Certified bond orders and spin correlations of a C₁₂H₁₂ non-Kekulé diradical with one square in the Hubbard model

The molecule is C₁₂H₁₂, with the SMILES [CH2]C(=C)C(=C)C=C1C=C([CH2])C1=C. Its 12 carbons, numbered in that order, have one π orbital each, and the 12 bonds are 1–2–3, 4–5, 6–7–8–9–10, 11–12, 2–4, 4–6, 7–11 and 9–11. The Hamiltonian is H = −t Σ hᵢⱼ + U Σ nᵢ↑nᵢ↓, where hᵢⱼ = Σσ (c†ᵢσ cⱼσ + h.c.) hops along a bond. Here t = 1 and U = 1, so energies are in units of t.

Consider the lowest state of this finite lattice model with 12 π electrons and total spin S = Sᶻ = 0, or the equal mixture if there are several. We bound its expectation values of 12 local operators X, such as h₁₁,₁₂, n₁↑n₁↓ and S₁₁·S₁₂. A bond's order is ⟨hᵢⱼ⟩/2.

Bounds are rounded outwards (lower ones down, upper ones up). Ratios and percentages come from the printed numbers.

The Hückel levels are ±2.382, ±1.981, ±1.160, ±0.796, ±0.649 and 0 (twice), so 12 free electrons leave an open shell, with two in the two orbitals at 0. A Lanczos vector of spin 0 over 853,776 determinants shows that the lowest singlet has ⟨H⟩ ≤ −11.3819, against −11.1648 for the best determinant found, a correlation energy of 0.2171. So that singlet's ⟨X⟩ lies between the least and greatest values over all moments that obey its ceiling on ⟨H⟩, make ⟨A†B⟩ a positive semidefinite matrix, and have ⟨A†Z⟩ = 0 for Z = Σnᵢ − 12 and the total Sᶻ and S⁺. They are also invariant under spin rotations, particle–hole conjugation and the symmetry (1↔3). A and B run over 1, cᵢσ, nᵢ, nᵢ↑nᵢ↓, cᵢ↑cᵢ↓ and the spins Sᵢ and the families below, together with adjoints, spin-rotated images and i ↔ j.

level | added | moments | ⟨H⟩ ≥ | room under the ceiling | room/correlation energy | seconds for all X
1 | nᵢ↓cᵢ↑ on the 12 atoms | 346 | −11.7171 | 0.3352 | 154% | 2.4
2 | Sᶻᵢcⱼ↑ + S⁻ᵢcⱼ↓ on the 12 bonds | 642 | −11.5241 | 0.1422 | 65% | 6.5
3 | Sᶻᵢcₖ↑ + S⁻ᵢcₖ↓ on the 15 pairs i, k two bonds apart; nᵢcⱼ↑ on the 12 bonds | 1924 | −11.4502 | 0.0683 | 31% | 82
4 | stationarity conditions, ⟨[H, A†B]⟩ = 0, true of any eigenstate, for A and B of the form cᵢ↑ or nᵢ↓cᵢ↑ | 2003 | −11.4498 | 0.0679 | 31% | 97

Each end of each interval on ⟨X⟩ has its own verified certificate.

X | level 1 | level 2 | level 3 | level 4 | symmetry-averaged trial state
h₁₂ | [0.96, 1.42] | [1.08, 1.39] | [1.163, 1.371] | [1.206, 1.332] | 1.292
h₂₄ | [0.02, 1.30] | [0.29, 1.15] | [0.411, 0.996] | [0.611, 0.799] | 0.703
h₄₅ | [0.67, 1.91] | [0.95, 1.80] | [1.124, 1.715] | [1.266, 1.621] | 1.476
h₄₆ | [0.24, 1.64] | [0.52, 1.47] | [0.690, 1.348] | [0.851, 1.176] | 1.024
h₉,₁₁ | [−0.07, 1.30] | [0.19, 1.09] | [0.331, 0.953] | [0.549, 0.746] | 0.635
h₁₁,₁₂ | [1.02, 1.97] | [1.35, 1.91] | [1.483, 1.863] | [1.568, 1.782] | 1.722
h₁₁,₁₂ − h₉,₁₁ | [−0.03, 1.90] | [0.40, 1.63] | [0.614, 1.469] | [0.857, 1.188] | 1.087
n₁↑n₁↓ | [0.03, 0.28] | [0.072, 0.216] | [0.098, 0.192] | [0.105, 0.192] | 0.141
n₇↑n₇↓ | [0.08, 0.37] | [0.131, 0.303] | [0.161, 0.277] | [0.164, 0.275] | 0.219
S₁·S₃ | [−0.70, 0.70] | [−0.38, 0.65] | [0.018, 0.162] | [0.019, 0.155] | 0.126
S₉·S₁₁ | [−0.58, 0.58] | [−0.22, 0.07] | [−0.138, 0.027] | [−0.126, 0.020] | −0.045
S₁₁·S₁₂ | [−0.65, 0.65] | [−0.51, −0.20] | [−0.461, −0.257] | [−0.396, −0.272] | −0.362

Level 2 proves that bond 11–12 has a higher order than 9–11. Level 3 proves that the spins on atoms 1 and 3 are ferromagnetically correlated. Subtracting level 4's intervals of h₁₁,₁₂ and h₉,₁₁ would give [0.822, 1.233], 1.24 times as wide as bounding the difference itself. Stationarity narrows the intervals by 4% for n₇↑n₇↓ up to 68% for h₉,₁₁.

A worse trial state raises the ceiling. At level 3 the interval for h₉,₁₁ then grows like this:

ceiling raised by | room | interval | width/√room
0 | 0.0683 | [0.331, 0.953] | 2.4
0.07 | 0.1383 | [0.194, 1.076] | 2.4
0.2 | 0.2683 | [0.012, 1.232] | 2.4
1 | 1.0683 | [−0.634, 1.702] | 2.3

From the first row to the third, the width goes as the room to the power 0.49, near the ½ expected if the least energy at fixed ⟨X⟩ is quadratic in ⟨X⟩.